A ±J spin glass on the ruby lattice, repeating every 24 sites

The infinite ruby lattice has sites (−1,−1), (2,−1), (1,1), (3,1), (−1,2), (1,3), repeated with periods (5,0) and (0,5), with metric R² = x² + xy + y². Spins σ = ±1 have H = −Σ J σσ′, with bonds on the pairs at R² = 3 and those at 4. The couplings have periods (10,0) and (0,10). A cell's sites are a (−1,−1), b (2,−1), c (4,−1), d (7,−1), e (1,1), f (3,1), g (6,1), h (8,1), i (−1,2), j (4,2), k (1,3), l (6,3), m (−1,4), n (2,4), o (4,4), p (7,4), q (1,6), r (3,6), s (6,6), t (8,6), u (−1,7), v (4,7), w (1,8), x (6,8). Two letters name a bond, which may cross into the next cell. Unless listed, J = 1.

Sample 1: J = −1 on bv, gj, hi, jn, lo, lp, no, qr, sv, tu, tx.
Sample 2: J = −1 on fj, sv, sx, tx.
Sample 3: J = −1 on ad, au, bc, be, bv, bw, dx, fk, gl, hi, im, ip, jo, kn, lp, mt, nq, qr, sx, tu.
Sample 4: J = −1 on ad, au, bv, bw, cv, cx, du, im, sv, sx, tu.

Bound each sample's ground-state energy per cell, E₀, over all configurations of the infinite lattice.

Per cell, E = −S + 2W, where S is the sum of the strengths |J|, and W is that sum over the broken (positive) terms. A loop with a negative product of J is frustrated: it must break a bond. If such loops are weighted so that those through each term add to at most its strength, their total weight is at most W. Those tried here repeat no letter, and loops must close in the infinite lattice.

Sample 1 has S = 48. Its shortest candidates have 3 terms (bcv, qrw, stx), and the best weights give W ≥ 3. Breaking bc, qr, st in every cell would pay for these, but gives bvrw no break. Allowing up to 4, 5, 6 terms (6, 13, 25 candidates) gives 4, 4, 7.
The certificate puts weight 1 on bcv, qrw, stx, ahiebw, cfjgdx, kmtuqn, lorvsp. So E₀ ≥ −48 + 2·7 = −34.
Setting σ = +1 only on j, o, r, v breaks cv, fj, hi, lp, rw, tu, tx, so W = 7 and E₀ = −34. The shortest loops proved 43% of W. A ground state can break terms with spare strength only at zero density, and here these are ad, au, du, ef, ek, fk, gh, gl, hl, im, ip, jn, jo, mp, no.

Sample 2 has S = 48. Its shortest candidates have 4 terms (dutx, fjnk), and the best weights give W ≥ 2. Breaking du, fj in every cell would pay for these, but gives adxtu no break. Allowing up to 5, 6, 7, 8, 9, 10 terms (6, 10, 18, 46, 94, 208 candidates) gives 2, 3, 3, 16/5, 7/2, 4.
The certificate puts weight 1 on dutx, fjnk, bcxsplonqw, ghimtsvroj. So E₀ ≥ −48 + 2·4 = −40.
Setting σ = +1 on the whole cell breaks fj, sv, sx, tx, so W = 4 and E₀ = −40. The shortest loops proved 50% of W. Strength is spare on ad, ah, au, aw, be, bv, cf, cv, dg, ef, ei, ek, gl, hl, ip, km, mp, qr, qu, rw.

Sample 3 has S = 48. Its shortest candidates have 3 terms (efk, ghl, jno, qrw, stx), and the best weights give W ≥ 5. Breaking ef, gh, jn, qr, st in every cell would pay for these, but gives auqw no break. Allowing up to 4, 5, 6 terms (11, 26, 32 candidates) gives 7, 15/2, 8.
The certificate puts weight 1 on efk, ghl, jno, qrw, stx, ahiebw, cfjgdx, lorvsp. So E₀ ≥ −48 + 2·8 = −32.
Setting σ = +1 only on b, d, g, j, k, m, p, q, s, u breaks ek, fj, gh, hi, jn, qw, st, sv, so W = 8 and E₀ = −32. The shortest loops proved 63% of W. Strength is spare on ad, au, bc, bv, cv, du, im, ip, km, kn, mp, mt, nq, qu, tu.

Sample 4 has S = 48. Its shortest candidates have 3 terms (adu, imp, stx), and the best weights give W ≥ 3. Breaking ad, im, st in every cell would pay for these, but gives auqw no break. Allowing up to 4, 5, 6 terms (6, 15, 21 candidates) gives 4, 9/2, 7.
The certificate puts weight 1 on adu, imp, stx, ahiebw, cfjgdx, kmtuqn, lorvsp. So E₀ ≥ −48 + 2·7 = −34.
Setting σ = +1 only on d, v, x breaks au, bw, dg, im, rv, tu, tx, so W = 7 and E₀ = −34. The shortest loops proved 43% of W. Strength is spare on bc, bv, cv, ef, ek, fk, gh, gl, hl, jn, jo, no, qr, qw, rw.

All this took 0.4 s, with the cell's loops already listed.